Partition function of an Ising spin glass on the complete bipartite graph K(3,5)

Spins σ = ±1 on sites a to h have H = −ΣJσσ′ over 15 bonds.
J = 1: ae, af, ag, ah, be, ce, cf, cg
J = −1: ad, bd, bf, bg, bh, cd, ch
Bound ln Z at kT = 2.

Bounds are rounded outwards (lower ones down, upper ones up), and the gaps between them come from the printed numbers.

As a trial state, keep only the tree af, ag, bg, bh, cd, ce, cf. Correlations multiply along it, with t = tanh(1/2) = 0.4621, so the other bonds' J⟨σσ⟩ are: ad via fc, t³; ae via fc, t³; ah via gb, t³; bd via gafc, −t⁵; be via gafc, −t⁵; bf via ga, t³; cg via fa, t³; ch via fagb, −t⁵. Gibbs–Bogoliubov adds (5t³ − 3t⁵)/T to 8 ln 2 + 7 ln cosh(1/2), so ln Z ≥ 6.601. Retuning the tree's correlations gives 6.789, with af moving most, to 0.83.

If a random tree contains each bond with probability ρ, then H is the mean of tree models with couplings J/ρ, and convexity bounds ln Z from above. With the three trees
ag, be, bf, bh, cd, cf, cg
ad, ae, ah, bd, bg, cd, cf
af, ah, bd, bf, bg, ce, ch
equally likely, ln Z ≤ 8 ln 2 + 3 ln cosh(3/2) + 4 ln cosh(3/4) ≤ 9.145. Over all 2,025 spanning trees, ρ is the effective resistance: 7/15 on every bond. That gives 8.970.

Any n sites can hold Σρ ≤ n − 1, and within that limit the best ρ evens out |J|/ρ. The densest part is the whole graph, with Σ|J| = 15 for seven tree bonds. So ln Z ≤ 8 ln 2 + 7 ln cosh(15/14) ≤ 8.970, whatever the signs.

Splitting Z by the relative signs of some spins merges them into one, which feels the sum of their fields. Each line bounds one branch's ln Z with its own best ρ, after any constant ΣJσσ′/T among the merged spins.
a = b: field −2d + 2e; 7 ln 2 + 3 ln cosh(1) + 3 ln cosh(1/2) ≤ 6.514
a = −b: field 2f + 2g + 2h; 7 ln 2 + 4 ln cosh(9/8) + 2 ln cosh(1/2) ≤ 7.221
a = b = c: field −3d + 3e + f + g − h; 6 ln 2 + 2 ln cosh(3/2) + 3 ln cosh(1/2) ≤ 6.2302
a = b = −c: field −d + e − f − g + h; 6 ln 2 + 5 ln cosh(1/2) ≤ 4.7595
a = −b = c: field −d + e + 3f + 3g + h; 6 ln 2 + 2 ln cosh(3/2) + 3 ln cosh(1/2) ≤ 6.2302
a = −b = −c: field d − e + f + g + 3h; 6 ln 2 + ln cosh(3/2) + 4 ln cosh(1/2) ≤ 5.4948
The table sums Z over the branches, giving each its own retuned tree for the lower bound. The spins are picked greedily for the upper bound, in an untimed search. Gaps are relative to ln Z − 8 ln 2, which by enumeration is 1.682.
spins merged | ln Z ≥ | ln Z ≤ | gap | time
ab | 7.155 | 7.622 | 28% | 0.05 s
abc | 7.226 | 7.227 | 0.059% | 0.01 s

Of 30 rings of 4 bonds, 16 are frustrated. Enumeration gives the levels −9 (×4), −7 (×14), −5 (×22), −3 (×34), … and ln Z = 7.227. Bethe's choice ρ = 1 gives 7.347, which the bounds already show to be too high. At other temperatures, without branching, ln Z is bounded as follows.
T | tree ≥ | exact | reweighted ≤
8 | 5.60 | 5.66 | 5.80
4 | 5.78 | 6.00 | 6.51
1 | 10.57 | 10.86 | 15.79
1/2 | 19.40 | 19.45 | 30.70